Two qubits with XX coupling, and one mode with rotating-wave coupling

With Pauli matrices X, Y, Z and an untruncated oscillator a, in units of a's quantum,
H = Z₁ + Z₂ + 0.25X₁X₂ + a†a + [(0.8(X₁ + X₂) − 0.8i(Y₁ + Y₂))a† + h.c.].
Bound the ground energy E from below, by sums of squares and by constraints on the ground state's moments.

Bounds are rounded outwards (lower ones down, upper ones up). Gaps and percentages come from the printed numbers, unless stated otherwise.

H is real and commutes with Z₁Z₂(−1)^(a†a) and the relabelling (2 → 1, 1 → 2). A Ritz state with up to 10 quanta gives E ≤ −3.16041, which is S ≈ 1.14 below the uncoupled level at −2.016. Dropping the square A†A with A = 0.8(X₁ + X₂) − 0.8i(Y₁ + Y₂) + a leaves −2.56 − 0.28(Z₁ + Z₂) − 1.03X₁X₂ − 1.28Y₁Y₂, so E ≥ −4.8700, a gap of 1.5 S.

Any other squares A†A may be dropped too, if what remains acts on the qubits alone. Letting A combine a, a† and qubit operators of the same symmetry gives −3.6948, closing 69% of that gap. Further terms in A, the best pair first, with the runners-up in brackets:
Z₁Z₂a and Z₁Z₂a†: −3.5270, 79% closed (in their place, the pair with Y₁Y₂a would reach about −3.5546 and that with X₁X₂a −3.5717).
(Z₁a + Z₂a) and (Z₁a† + Z₂a†): −3.2066, 97% closed (in their place, the pair with X₁X₂a would reach about −3.5188 and that with Y₁Y₂a −3.5188).
X₁X₂a and X₁X₂a†: −3.1751, 99% closed (in their place, the pair with (i(X₁Y₂a + Y₁X₂a)) would reach about −3.1751 and that with Y₁Y₂a −3.1751).

Pruned and rounded, such a certificate is H = R + Σ Qᵢⱼvᵢ†vⱼ, with Q positive semidefinite and given by its lower triangle:
v = (X₁ + X₂, i(Y₁ + Y₂), X₁Z₂ + Z₁X₂, i(Y₁Z₂ + Z₁Y₂), a, a†, Z₁Z₂a, Z₁Z₂a†),
Q = [0.341; −0.228, 0.328; 0.022, −0.08, 0.328; −0.13, 0.022, −0.228, 0.341; 0.35, −0.359, 0.025, −0.038, 0.459; 0.05, 0.041, −0.025, −0.038, 0, 0.041; −0.038, 0.025, −0.359, 0.35, 0.022, 0, 0.459; −0.038, −0.025, 0.041, 0.05, 0, −0.022, 0, 0.041].
Expanding reproduces H's terms with oscillators, here up to adjoints and relabelling:
X₁a: 0.35 + 0.05 + 0.35 + 0.05 = 0.8
iY₁a: 0.359 + 0.041 + 0.359 + 0.041 = 0.8
a†a: 0.459 + 0.041 + 0.459 + 0.041 = 1
X₁Z₂a: 0.025 − 0.025 + 0.025 − 0.025 = 0
iY₁Z₂a: 0.038 − 0.038 + 0.038 − 0.038 = 0
Z₁Z₂a†a: 2·0.022 − 2·0.022 = 0
What remains is R = −2.758 − 0.794X₁X₂ − 0.792Y₁Y₂ − 0.796Z₁Z₂, whose lowest eigenvalue gives E ≥ −3.556. This short version closes 77% of the first gap.

Allowing every A that is linear in the oscillator is the same as minimizing ⟨H⟩ over moments of degree 2 with all ⟨A†A⟩ ≥ 0, and gives −3.1751. An eigenstate also has ⟨[H, O]⟩ = 0, which that optimum violates. Of the most violated cases, these four gain most, with shares from unrounded bounds:
[H, iY₁a] = −0.8 − 0.8Z₁ − 0.8iY₁X₂ − 0.8Y₁Y₂ + 2X₁a − iY₁a − 0.5Z₁X₂a − 1.6(Z₁a² + Z₁a†a) has the mean 0.15. Imposed alone, it closes 2.7% of what is left.
[H, iY₁Z₂a] = −0.8Z₂ + 0.8iY₁X₂ + 0.8(Y₁Y₂ − Z₁Z₂) + 2X₁Z₂a − iY₁Z₂a − 1.6i(Y₁X₂a² − Y₁X₂a†a) + 1.6(Y₁Y₂a² + Y₁Y₂a†a − Z₁Z₂a² − Z₁Z₂a†a) has the mean −0.081. Imposed alone, it closes 1.6% of what is left.
[H, X₁Z₂a] = −0.8Z₂ + 0.8(X₁X₂ − Z₁Z₂) − 0.8iX₁Y₂ − 0.5iY₂a − X₁Z₂a + 2iY₁Z₂a − 1.6(X₁X₂a² − X₁X₂a†a − Z₁Z₂a² + Z₁Z₂a†a) − 1.6i(X₁Y₂a² + X₁Y₂a†a) has the mean 0.11. Imposed alone, it closes 1.0% of what is left.
[H, X₁a] = −0.8 − 0.8Z₁ − 0.8X₁X₂ + 0.8iX₁Y₂ − X₁a + 2iY₁a + 1.6(Z₁a² − Z₁a†a) has the mean −0.13. Imposed alone, it closes under 1% of what is left.
A ground state has ⟨O†[H, O]⟩ ≥ 0 as well, since O cannot lower its energy. One case limits the fourth moment:
O = a²: ⟨1.6(X₁a†²a + X₂a†²a) − 1.6i(Y₁a†²a + Y₂a†²a) + 2a†²a²⟩ ≤ 0.

In the table O runs over the products whose commutator fits the degree, and ⟨Oᵢ†[H, Oⱼ]⟩ is a positive matrix. A row keeps the bound from a subset of its constraints if that came out higher.
constraints | moments | lower bound | gap/S | time
degree 2: squares | 19 | −3.1751 | 0.013 | 10 ms
and [H, O] | 19 | −3.1736 | 0.012 | 20 ms
and O†[H, O] | 19 | −3.1736 | 0.012 | 40 ms
degree 4: squares alone | 44 | −3.1751 | 0.013 | 40 ms
and O†[H, O] for O = a² | 44 | −3.1725 | 0.011 | 30 ms
and [H, O] | 44 | −3.1672 | 0.0060 | 30 ms
and O†[H, O] | 44 | −3.1672* | 0.0060 | 90 ms
*Proved, but the solver was too inaccurate to tell whether these constraints give more.
Squares of degree 4 alone gain nothing, as their quartic terms cannot cancel. The solver's residuals are bounded with the ground state's ‖aᵏψ‖ ≤ 3.2ᵏ, which follows from taking those powers for O. Maximizing ⟨H⟩ under the last row's constraints gives E ≤ −2.95 with no trial state.

With ⟨H⟩ held below the Ritz bound, the sixth row encloses these moments of the equal mixture of ground states:
moment | first row's optimum (uncertified) | proved
⟨Z₁⟩ | −0.305 | [−0.33, −0.28]
⟨X₁X₂⟩ | 0.214 | [0.16, 0.33]
⟨X₁a⟩ | −0.388 | [−0.57, −0.32]
⟨iY₁a⟩ | −1.090 | [−1.14, −0.90]
⟨a²⟩ | −1.124 | [−1.27, −0.57]
⟨a†a⟩ | 2.110 | [1.87, 2.32]